Counting the levels of a Coulomb, logarithmic and linear potential for charmonium

In the continuum in three dimensions, H = −0.625∇² + V(r), in GeV and GeV⁻¹, for two quarks of mass 1.6, with V(r) = −0.25/r + 0.4 ln r + 0.1r. For E = 2.5, 2.1 and 1.7, limit the number N(ℓ) of levels below E with angular momentum ℓ, and the total Σ(2ℓ + 1)N(ℓ).

Limits and their constants are rounded outwards to the digits shown (lower ones down, upper ones up), before being turned into whole counts. The tables' limits and the percentages come from the printed numbers.

In t = ln r, N(ℓ) counts the levels of −d²/dt² − q below −λ², where λ = ℓ + ½ and q = r²(E − V)/0.625. At E = 2.5, q = 0.4r + 4r² − 0.16r³ − 0.64r² ln r, which peaks at r ≈ 9.4 and vanishes at 14.5. As q ≤ 97.6 ≤ 10.5², only ℓ ≤ 9 can count (Hardy). Each nodal interval needs its own share of ∫q₊^p dt, where q₊ = max(q, 0) (Bargmann for p = 1, otherwise Glaser–Martin–Grosse–Thirring):
∫q₊ dt ≈ 117.43, times 1/2, gives N ≤ 58.72/λ
∫q₊² dt ≈ 7698.2, times 3/16, gives N ≤ 1444/λ³
∫q₊⁴ dt ≈ 5.0519×10⁷, times 945/8192, gives N ≤ 5828000/λ⁷
∫√q₊ dt ≈ 18.652, times 2/π, gives N ≤ 11.88, as V is monotonic (Calogero–Cohn)
Solvable wells in t, with y ∝ r^b, give both limits. Morse's c + A(2y − y²) has ⌈(√A − √(λ² − c))/|b| − ½⌉ levels. A negative count means none. Interval arithmetic proves:
(a) Aimed at ℓ = 6, y = (r/8.9)^(3/2) allows q ≥ −26.13 + 120(2y − y²), so N ≥ ⌈6.802 − 2√(λ² + 26.13)/3⌉.
(b) Aimed at ℓ = 0, y = (r/9.4)² allows q ≥ 97(2y − y²), so N ≥ ⌈4.424 − λ/2⌉.
(c) Aimed at ℓ = 0, y = (r/9.4)^(3/2) allows q ≤ 0.01 + 99(2y − y²), so N ≤ ⌈6.134 − 2√(λ² − 0.01)/3⌉.
The table has the three integral limits that depend on λ, which are to be rounded down, and the lettered ones, which are to be rounded up. Then come the range that all the limits prove, Calogero and Cohn's included, and the true N from a validated node count.
ℓ | p=1 | p=2 | p=4 | (a) | (b) | (c) | proved | N
0 | 117.5 | 11600 | 746000000 | 3.37 | 4.17 | 5.81 | 5–6 | 6
1 | 39.2 | 428 | 342000 | 3.25 | 3.67 | 5.14 | 4–6 | 5
2 | 23.5 | 92.5 | 9550 | 3.008 | 3.17 | 4.47 | 4–5 | 4
3 | 16.8 | 33.7 | 906 | 2.67 | 2.67 | 3.81 | 3–4 | 4
4 | 13.1 | 15.9 | 156 | 2.26 | 2.17 | 3.14 | 3–4 | 3
5 | 10.7 | 8.68 | 38.3 | 1.79 | 1.67 | 2.47 | 2–3 | 3
6 | 9.04 | 5.26 | 11.9 | 1.28 | 1.17 | 1.81 | 2 | 2
7 | 7.83 | 3.43 | 4.37 | 0.75 | 0.67 | 1.14 | 1–2 | 1
8 | 6.91 | 2.36 | 1.82 | 0.18 | 0.17 | 0.47 | 1 | 1
9 | 6.19 | 1.69 | 0.84 | −0.39 | −0.33 | −0.19 | 0 | 0
The total, 187, is bracketed by 5 + 12 + 20 + 21 + 27 + 22 + 26 + 15 + 17 = 165 and 6 + 18 + 25 + 28 + 36 + 33 + 26 + 30 + 17 = 219. For ℓ ≤ 9, Bargmann alone allows 1126, and all the integrals 490. Numerically, as λ rises from ½, N drops at λ ≈ 0.66, 2.38, 4.08, 5.76, 7.42 and 9.06. These have Σλ ≈ 29.36 and Σλ³ ≈ 1425, which are 50% and 99% of their Lieb–Thirring limits, 58.72 and 1444.

At E = 2.1, q = 0.08r(5 + 42r − 2r² − 8r ln r), which peaks at r ≈ 7.4 and vanishes at 11.5. As q ≤ 51.98 ≤ 7.5², only ℓ ≤ 6 can count. The integrals are about 63.468, 2212.9, 4116700 and 13.876, so N ≤ 31.74/λ, 415.0/λ³, 474900/λ⁷ and 8.84.
(a) Aimed at ℓ = 4, y = (r/7.4)^(3/2) allows q ≥ −14.05 + 66(2y − y²), so N ≥ ⌈4.916 − 2√(λ² + 14.05)/3⌉.
(b) Aimed at ℓ = 0, y = (r/7.4)² allows q ≥ −0.04 + 52(2y − y²), so N ≥ ⌈3.105 − √(λ² + 0.04)/2⌉.
(c) Aimed at ℓ = 0, y = (r/7.4)^(3/2) allows q ≤ 0.01 + 52(2y − y²), so N ≤ ⌈4.308 − 2√(λ² − 0.01)/3⌉.
ℓ | p=1 | p=2 | p=4 | (a) | (b) | (c) | proved | N
0 | 63.5 | 3320 | 60800000 | 2.39 | 2.83 | 3.99 | 3–4 | 4
1 | 21.2 | 123 | 27800 | 2.22 | 2.34 | 3.32 | 3–4 | 3
2 | 12.7 | 26.6 | 779 | 1.91 | 1.85 | 2.65 | 2–3 | 3
3 | 9.07 | 9.68 | 73.9 | 1.49 | 1.35 | 1.98 | 2 | 2
4 | 7.06 | 4.56 | 12.8 | 1.01 | 0.85 | 1.31 | 2 | 2
5 | 5.78 | 2.50 | 3.12 | 0.47 | 0.35 | 0.65 | 1 | 1
6 | 4.89 | 1.52 | 0.97 | −0.09 | −0.15 | −0.02 | 0 | 0
The total, 71, is bracketed by 3 + 9 + 10 + 14 + 18 + 11 = 65 and 4 + 12 + 15 + 14 + 18 + 11 = 74.

At E = 1.7, q = 0.08r(5 + 34r − 2r² − 8r ln r), which peaks at r ≈ 5.6 and vanishes at 8.66. As q ≤ 24.87 ≤ 5.5², only ℓ ≤ 4 can count. The integrals are about 31.013, 516.31, 219690 and 9.8612, so N ≤ 15.51/λ, 96.81/λ³, 25350/λ⁷ and 6.28.
(a) Aimed at ℓ = 3, y = (r/5.6)^(3/2) allows q ≥ −5.17 + 30(2y − y²), so N ≥ ⌈3.151 − 2√(λ² + 5.17)/3⌉.
(b) Aimed at ℓ = 0, y = (r/5)^(3/2) allows q ≥ −0.74 + 21(2y − y²), so N ≥ ⌈2.555 − 2√(λ² + 0.74)/3⌉.
(c) Aimed at ℓ = 0, y = (r/5.6)^(3/2) allows q ≤ 0.01 + 25(2y − y²), so N ≤ ⌈17/6 − 2√(λ² − 0.01)/3⌉.
ℓ | p=1 | p=2 | p=4 | (a) | (b) | (c) | proved | N
0 | 31.1 | 775 | 3250000 | 1.59 | 1.89 | 2.51 | 2–3 | 3
1 | 10.4 | 28.7 | 1490 | 1.33 | 1.40 | 1.84 | 2 | 2
2 | 6.21 | 6.20 | 41.6 | 0.89 | 0.79 | 1.17 | 1–2 | 2
3 | 4.44 | 2.26 | 3.95 | 0.36 | 0.15 | 0.51 | 1 | 1
4 | 3.45 | 1.07 | 0.68 | −0.22 | −0.50 | −0.16 | 0 | 0
The total, 26, is bracketed by 2 + 6 + 5 + 7 = 20 and 3 + 6 + 10 + 7 = 26.